How much frustration a ferromagnet on the frustrated bilayer square lattice survives, J = (J₁, −1, −0.5)

Spins 1/2 sit on the infinite frustrated bilayer square lattice. Its 2D cell has two sites (A1, A2), and A1(1,0) is A1 shifted by (1,0) cells. Each cell's nine bonds form three symmetry classes:
class 1, J₁ > 0: A1–A1(1,0), A1–A1(0,1), A2–A2(1,0), A2–A2(0,1) (in a layer, making separate nets)
class 2, J₂ = −1: A1–A2 (rungs, making dimers)
class 3, J₃ = −0.5: A1–A2(1,0), A1–A2(−1,0), A1–A2(0,1), A1–A2(0,−1) (diagonals between the layers, making separate nets)
H = Σ J Sᵢ·Sⱼ counts each bond once, with ħ = 1. Bound J₁*, the largest J₁ at which the fully polarized state is a ground state.

Bounds are rounded outwards (lower ones down, upper ones up), and a tiny safety margin can shift even round values. Gaps and percentages come from the printed bounds.

Let p₁, p₂, p₃ average the singlet projector Π = 1/4 − S·S by class. A cell's energy exceeds the polarized state's by −4J₁p₁ + p₂ + 2p₃. Three spins obey aΠ₁₂ + bΠ₂₃ ≥ Π₁₃/(1/a + 1/b) for a, b > 0, like conductances in series. The path A1–A2(1,0)–A1(1,0) spans a class-1 bond. Sharing each ferromagnetic coupling among that path's symmetry copies gives 1/4 to its one class-2 bond and 1/2 to its one class-3 bond. So J₁* ≥ 1/(4 + 2) = 1/6.

To test a magnon, tilt the spins by small angles proportional to u = 1, −1 on A1, A2, changing sign with each step along the first or second axis. A bond's Π is then proportional to (Δu)², and by class Σ(Δu)² is 4 × 2² = 16, 4 and 0. So J₁* ≤ 4/16 = 1/4 = 0.25.

Each of these optimized states lies below the polarized one for J₁ over its entry, by interval arithmetic.
state | J₁* ≤
two magnons over 3000 nearby relative positions, with Bloch phases (0°, 0°) per cell | 0.249
four unentangled spins, repeated by (1,1) (1,−1), with p₁ = 0.50 | 0.251
one 16-site cluster, repeated by (2,−2) (1,3), with p₁ = 0.50 | 0.208
one 16-site cluster joined by four 4-site gates, repeated by (2,2) (2,−2), with p₁ = 0.52 | 0.208
A search for compact bound states of three or four magnons found none that beats one magnon.

Spread the coefficients of −4J₁p₁ + p₂ + 2p₃ over a cluster to make an operator W, perhaps with added terms whose weights cancel over equivalent places. If W ≥ 0, then summing its symmetry copies shows that no state lies below the polarized one, so J₁* ≥ J₁. Here are six of 49 clusters tried with tuned weights, each the best trade-off of bound and simplicity in its size range, except III, picked as a weaker contrast:
I, A1 with four of its nine neighbours: A1, A1(−1,0), A2, A2(−1,0), A1(1,0)
II, A1 with seven of its nine neighbours: A1, A1(−1,0), A2, A2(−1,0), A1(1,0), A2(1,0), A1(0,1), A1(0,−1)
III, a class-1 square with four of its 20 neighbours: A1, A1(1,0), A1(1,1), A1(0,1), A2, A2(1,0), A2(0,1), A2(1,1)
IV, a class-2 bond with its eight neighbours: A1, A2, A1(1,0), A1(−1,0), A1(0,1), A1(0,−1), A2(1,0), A2(−1,0), A2(0,1), A2(0,−1)
V, a square with eight of its 20 neighbours and one further site: A1, A1(1,0), A1(1,1), A2(0,1), A1(0,1), A2(1,0), A2, A2(1,1), A1(−1,1), A1(0,2), A2(−1,1), A2(0,2), A1(−1,2)
VI, A1 with its nine neighbours and four further sites: A1, A2, A1(1,0), A1(−1,0), A1(0,1), A1(0,−1), A2(1,0), A2(−1,0), A2(0,1), A2(0,−1), A1(1,1), A1(1,−1), A1(−1,1), A1(−1,−1)
The table has the best J₁ at which a search by Newton's method certified each, to 0.001, with the number of free weights in brackets.
cluster | sites | equal weights | tuned weights | added pair terms | added four-site terms | gap relative to 0.208 | seconds
I | 5 | 0.182 | 0.186 (5) | none free | 0.186 (6) | 11% | 0.2
II | 8 | 0.166 | 0.194 (5) | 0.194 (7) | 0.198 (26) | 4.8% | 1
III | 8 | 0.192 | none free | none free | none free | 7.7% | 0.4
IV | 10 | 0.186 | 0.198 (1) | none free | none free | 4.8% | 1
V | 13 | 0.192 | 0.199 (15) | 0.199 (35) | not run | 4.3% | 36
VI | 14 | 0.185 | 0.199 (5) | 0.199 (10) | not run | 4.3% | 9

At J₁ = 0.19, number the sites of II from 1 to 8 and share out these weights evenly:
Π, class 1, total −0.76: −0.36 over 1–2, 1–5; −0.1 over 1–7, 1–8; −0.3 over 3–4, 3–6
Π, class 2, total 1: 0.5 over 1–3; 0.5 over 2–4, 5–6
Π, class 3, total 2: 0.7 over 1–4, 1–6; 1.1 over 2–3, 3–5; 0.2 over 3–7, 3–8
Interval Cholesky factorization proves W ≥ 0.0087 outside the polarized multiplet, where it vanishes, so J₁* ≥ 0.19. The table's 0.194 comes from a separate certificate at that J₁, with the weights tuned to seven decimals.

The best lower bound is the table's entry for V with tuned weights, whose certificate isn't printed. So 0.199 ≤ J₁* ≤ 0.208. Cluster V closes 78% of the distance from 1/6 to 0.208. The softest single magnon found would put the threshold at 0.250, which the state of one 16-site cluster proves too high by at least 0.042.